Lowest level of a quantum-well structure with 200 meV barriers

In this cross-section the outer rectangles reach to infinity. The inner columns are 4, 5 and 8 nm wide, and the inner rows, from the top, 3, 4 and 4 nm high.

  1    2    3    4    5
  6   [7]  [8]  [9] [10]
 11  [12] [13] [14]  15
 16  [17] [18]  19   20
 21   22  [23]  24   25

Brackets mark the well material, with V = 0 and effective mass m = 0.2. Elsewhere V = 200 meV and m = 0.22. Bound the lowest level E of −∇·c∇ + V in the plane, where c = (38.1/m) meV·nm², and its binding energy below the continuum of the quantum wells. Where is the coarse lower bound's slack?

Bounds, including those on the binding energy, are rounded outwards (lower ones down, upper ones up). Gaps and binding energies come from the printed bounds.

In meV and nm, c = 190.5 in the well and 173.2 outside. Motion along any one column or row costs at least that line's one-dimensional lowest level ε.

line | well widths | ε ≥
column 1, 6, 11, 16, 21 | no well | 200
column 2, 7, 12, 17, 22 | 11 nm | 11
column 3, 8, 13, 18, 23 | unbounded | 0
column 4, 9, 14, 19, 24 | 7 nm | 22.8
column 5, 10, 15, 20, 25 | 3 nm | 70.4
row 1, 2, 3, 4, 5 | no well | 200
row 6, 7, 8, 9, 10 | unbounded | 0
row 11, 12, 13, 14, 15 | 17 nm | 5.1
row 16, 17, 18, 19, 20 | 9 nm | 15.3
row 21, 22, 23, 24, 25 | 5 nm | 37.2

The outermost lines put the continuum's edge between 37.2615 and 37.2616. With ε as the potential along the other axis, and the smaller c throughout, the adiabatic bound is E ≥ 12.5 by columns and 15.6 by rows. Hard walls around a 9×11 nm rectangle give E ≤ 190.5×202π²/9801 ≤ 38.8, too high to show binding.

Hersch's method gives each shared border its own number p, and adds p∫ψ² over that border to the energy on one side and −p∫ψ² on the other, which changes nothing in total. Each rectangle then separates into intervals with these Robin coefficients at their ends (c∂ψ/∂n + pψ = 0), and E is at least the lowest rectangle's level. The table gives each interval's two coefficients and its ground state, with rounded constants and coordinates measured within the rectangle, and adds up the exact levels, each rounded down.

rectangle | x ends: ground state | y ends: ground state | level ≥
1 | (open, −126): exp(0.728x) | (−124, open): exp(−0.716y) | 200 − 91.7 − 88.8 = 19.5
2 | (126, −21): sin(0.186x + 0.25) | (−179, open): exp(−1.03y) | 200 + 5.9 − 185.1 = 20.8
3 | (21, 13): cos(0.189x − 0.57) | (−179, open): exp(−1.03y) | 200 + 6.2 − 185.1 = 21.1
4 | (−13, 59): sin(0.0666(8−x) + 0.19) | (−177, open): exp(−1.02y) | 200 + 0.7 − 181.0 = 19.7
5 | (−59, open): exp(−0.341x) | (−166, open): exp(−0.959y) | 200 − 20.2 − 159.2 = 20.6
6 | (open, −179): exp(1.03x) | (−32, 124): sin(0.170(3−y) + 0.23) | 200 − 185.1 + 5.0 = 19.9
7 | (179, −21): sin(0.219x + 0.23) | (−32, 179): sin(0.235(3−y) + 0.25) | 9.1 + 10.5 = 19.6
8 | (21, 15): cos(0.187x − 0.53) | (−28, 179): sin(0.263(3−y) + 0.27) | 6.6 + 13.1 = 19.7
9 | (−15, 85): sin(0.0734(8−x) + 0.16) | (−19, 177): sin(0.312(3−y) + 0.32) | 1.0 + 18.5 = 19.5
10 | (−85, open): exp(−0.446x) | (80, 166): sin(0.552(3−y) + 0.56) | −38.0 + 58.0 = 20.0
11 | (open, −181): exp(1.05x) | (11, 32): cos(0.234y − 0.27) | 200 − 189.2 + 9.4 = 20.2
12 | (181, −18): sin(0.237x + 0.24) | (9, 32): cos(0.218y − 0.21) | 10.6 + 9.0 = 19.6
13 | (18, 29): cos(0.210x − 0.42) | (21, 28): cos(0.243y − 0.43) | 8.4 + 11.2 = 19.6
14 | (−29, 158): sinh(0.124(8−x) + 0.15) | (126, 19): sin(0.344y + 0.48) | −3.0 + 22.4 = 19.4
15 | (−158, open): exp(−0.912x) | (175, −80): sinh(0.453y + 0.48) | 200 − 144.2 − 35.5 = 20.3
16 | (open, −182): exp(1.05x) | (155, −11): sin(0.262y + 0.28) | 200 − 191.3 + 11.8 = 20.5
17 | (182, −26): sin(0.187x + 0.19) | (135, −9): sin(0.260y + 0.35) | 6.6 + 12.8 = 19.4
18 | (26, 123): sin(0.308(5−x) + 0.45) | (51, −21): sin(0.0902y + 0.32) | 18.1 + 1.5 = 19.6
19 | (−123, 18): cosh(0.710(8−x) + 0.15) | (9, −126): cosh(0.731y + 0.071) | 200 − 87.4 − 92.6 = 20.0
20 | (−18, open): exp(−0.104x) | (168, −175): cosh(1.01y + 1.9) | 200 − 1.9 − 176.9 = 21.2
21 | (open, −85): exp(0.491x) | (open, −155): exp(0.895y) | 200 − 41.8 − 138.8 = 19.4
22 | (85, −113): cosh(0.653x + 0.98) | (open, −135): exp(0.780y) | 200 − 74.0 − 105.3 = 20.7
23 | (113, 176): sin(0.420(5−x) + 0.43) | (open, −51): exp(0.268y) | 33.5 − 13.7 = 19.8
24 | (−176, 55): cosh(1.02(8−x) + 0.32) | (open, −9): exp(0.0520y) | 200 − 178.9 − 0.5 = 20.6
25 | (−55, open): exp(−0.318x) | (open, −168): exp(0.970y) | 200 − 17.5 − 163.0 = 19.5

Hence E ≥ 19.4, set by rectangles 14, 17 and 21. Subdividing tightens this. Each row below uses the optimal p on its grid for the lower bound, and Rayleigh–Ritz with piecewise biquadratic functions for the upper one. Those end in exponential tails.

parts per inner side | per open side | numbers p | lower | upper | gap/binding | time
1 | 1 | 40 | 19.66 | 20.82 | 6.8% | 9 ms
2 | 2 | 180 | 19.99 | 20.36 | 2.2% | 30 ms
4 | 4 | 760 | 20.158 | 20.256 | 0.58% | 80 ms
8 | 8 | 3120 | 20.215 | 20.239 | 0.14% | 0.5 s
16 | 17 | 13284 | 20.2317 | 20.2375 | 0.034% | 3.5 s

It binds by 17.0240 to 17.0299 meV (the table divides by the first), where the adiabatic bound allows 21.7 and the certificate 17.9.

With undivided rectangles, the best p makes all 25 levels equal, and their Lagrange multipliers act as probabilities. On the best trial state the 25 inequalities have a total slack of 20.2375 − 19.66 ≈ 0.58. The shares, uncertified, are:

rectangle | multiplier | trial probability | slack
13 | 30.3% | 31.3% | 21.4%
18 | 16.4% | 15.7% | 13.8%
12 | 11.3% | 12.0% | 1.2%
14 | 11.7% | 10.7% | 15.3%
8 | 9.2% | 10.0% | 0.8%
17 | 7.0% | 6.8% | 3.0%
9 | 6.1% | 5.5% | 2.3%
7 | 2.9% | 3.4% | <0.1%
23 | 3.2% | 2.6% | 4.6%
19 | 0.6% | 0.7% | 28.1%
22 | 0.2% | 0.2% | 7.4%
24 | 0.1% | 0.1% | 0.8%
15 | <0.1% | <0.1% | 0.6%
the other twelve together | 1.0% | 1.0% | 0.7%